A wire network of five cells at flux 3/10 per square

1 1 1 2 2
3 4 5 5 5
3 5 5 5 5

Equal digits mark the unit squares of one cell, and thin wires follow the cells' outlines. With f = 3/10 flux quanta per square, bound the lowest eigenvalue λ of (−i d/ds − a)², where a is the vector potential along a wire and junctions are Kirchhoff. In a superconductor, λ sets the Little–Parks shift of Tc.

Bounds are rounded outwards (lower ones down, upper ones up). Percentages come from the printed bounds.

From the picture's lower left corner, the junctions are at A(3, 3), B(0, 2), C(1, 2), D(2, 2), E(3, 2), F(5, 2), G(1, 1), H(1, 0). A ring of length P whose flux is δ from an integer costs at least (2πδ/P)². Share out each wire's kinetic energy among rings:

cells enclosed | wires | P | flux | level | share | share×level ≥
2 | AE AF EF | 6 | 3/5 | 4π²/225 | 1/4 | 0.0438
3 | BC BH CG GH | 6 | 3/5 | 4π²/225 | 1/4 | 0.0438
4 | CD CG DG | 4 | 3/10 | 9π²/400 | 1/4 | 0.0555
1, 2 | AB AF BC CD DE EF | 12 | 3/2 | π²/144 | 1/4 | 0.0171
4, 5 | CD CG DE EF FH GH | 12 | 12/5 | π²/225 | 1/2 | 0.0219
1, 3, 4 | AB AE BH DE DG GH | 12 | 9/5 | π²/900 | 1/4 | 0.0027
1, 2, 3, 4, 5 | AB AF BH FH | 16 | 9/2 | π²/256 | 1/2 | 0.0192

No wire's shares may exceed 1 in all, and each wire collects share×level from every ring through it. The phase θ is for later.

wire | cells beside it | ℓ | θ = 2πf∫x dy | share used | cost per probability
AB | 1 | 4 | 0 | 1 | 0.0171 + 0.0027 + 0.0192 = 0.0390
AE | 1, 2 | 1 | −9π/5 | 1/2 | 0.0438 + 0.0027 = 0.0465
AF | 2 | 3 | −3π | 1 | 0.0438 + 0.0171 + 0.0192 = 0.0801
BC | 1, 3 | 1 | 0 | 1/2 | 0.0438 + 0.0171 = 0.0609
BH | 3 | 3 | 0 | 1 | 0.0438 + 0.0027 + 0.0192 = 0.0657
CD | 1, 4 | 1 | 0 | 1 | 0.0555 + 0.0171 + 0.0219 = 0.0945
CG | 3, 4 | 1 | −3π/5 | 1 | 0.0438 + 0.0555 + 0.0219 = 0.1212
DE | 1, 5 | 1 | 0 | 1 | 0.0171 + 0.0219 + 0.0027 = 0.0417
DG | 4, 5 | 2 | −6π/5 | 1/2 | 0.0555 + 0.0027 = 0.0582
EF | 2, 5 | 2 | 0 | 1 | 0.0438 + 0.0171 + 0.0219 = 0.0828
FH | 5 | 6 | −6π | 1 | 0.0219 + 0.0192 = 0.0411
GH | 3, 5 | 1 | −3π/5 | 1 | 0.0438 + 0.0219 + 0.0027 = 0.0684

The cheapest wire bounds the whole, so λ ≥ 0.0390, set by AB. From above, London's trial state has constant modulus. If its phase winds (1, 1, 1, 0, 2) times around the cells, its loop currents 2πj obey Kirchhoff's equations, with lengths as resistances and winding − flux as the source:

8j₁ − j₂ − j₃ − j₄ − j₅ = 1 − 9/10
−j₁ + 6j₂ − 2j₅ = 1 − 3/5
−j₁ + 6j₃ − j₄ − j₅ = 1 − 3/5
−j₁ − j₃ + 4j₄ − 2j₅ = −3/10
−j₁ − 2j₂ − j₃ − 2j₄ + 12j₅ = 2 − 21/10

Thus j ≈ (0.02271, 0.07103, 0.06191, −0.05298, 0.00173), and Σj×(right side) ≈ 0.07117. Times 4π², over the total length 26, this gives λ ≤ 0.1081. The windings (1, 0, 1, 0, 2) give the next-lowest value, 0.1751.

Solving on each wire gives an exact count. The levels below k² number Σ⌊kℓ/π⌋ plus the negative pivots of the Hermitian matrix with diagonal Σ cot kℓ and off-diagonals −Σexp(iθ)/sin kℓ.

Here every kℓ is below π, so only the pivots count.

k | pivots, A to H | count
0.2976 | 4.47, 4.21, 7.02, 6.34, 3.04, 1.29, 4.78, 0.0010 | 0
0.2977 | 4.46, 4.20, 7.01, 6.34, 3.03, 1.29, 4.77, −0.0039 | 1

The count gives 0.088565 ≤ λ ≤ 0.088626. The rings reach 44% of that upper bound, and London's exceeds it by 22%.

The three methods at this and other fields:

flux f | rings' bound, best shares | λ | London's bound | windings
1/20 | 0.0237 | 0.0436 to 0.0437 | 0.0559 | (0, 0, 0, 0, 0)
1/10 | 0.0326 | 0.0539 to 0.0540 | 0.0618 | (0, 0, 0, 0, 1)
1/5 | 0.0373 | 0.102 to 0.103 | 0.132 | (1, 0, 0, 0, 2)
3/10 | 0.0413 | 0.088565 to 0.088626 | 0.109 | (1, 1, 1, 0, 2)
2/5 | 0.0233 | 0.0564 to 0.0565 | 0.0861 | (1, 1, 1, 0, 3)
1/2 | 0.0481 | 0.0686 to 0.0687 | 0.141 | (2, 1, 1, 0, 4)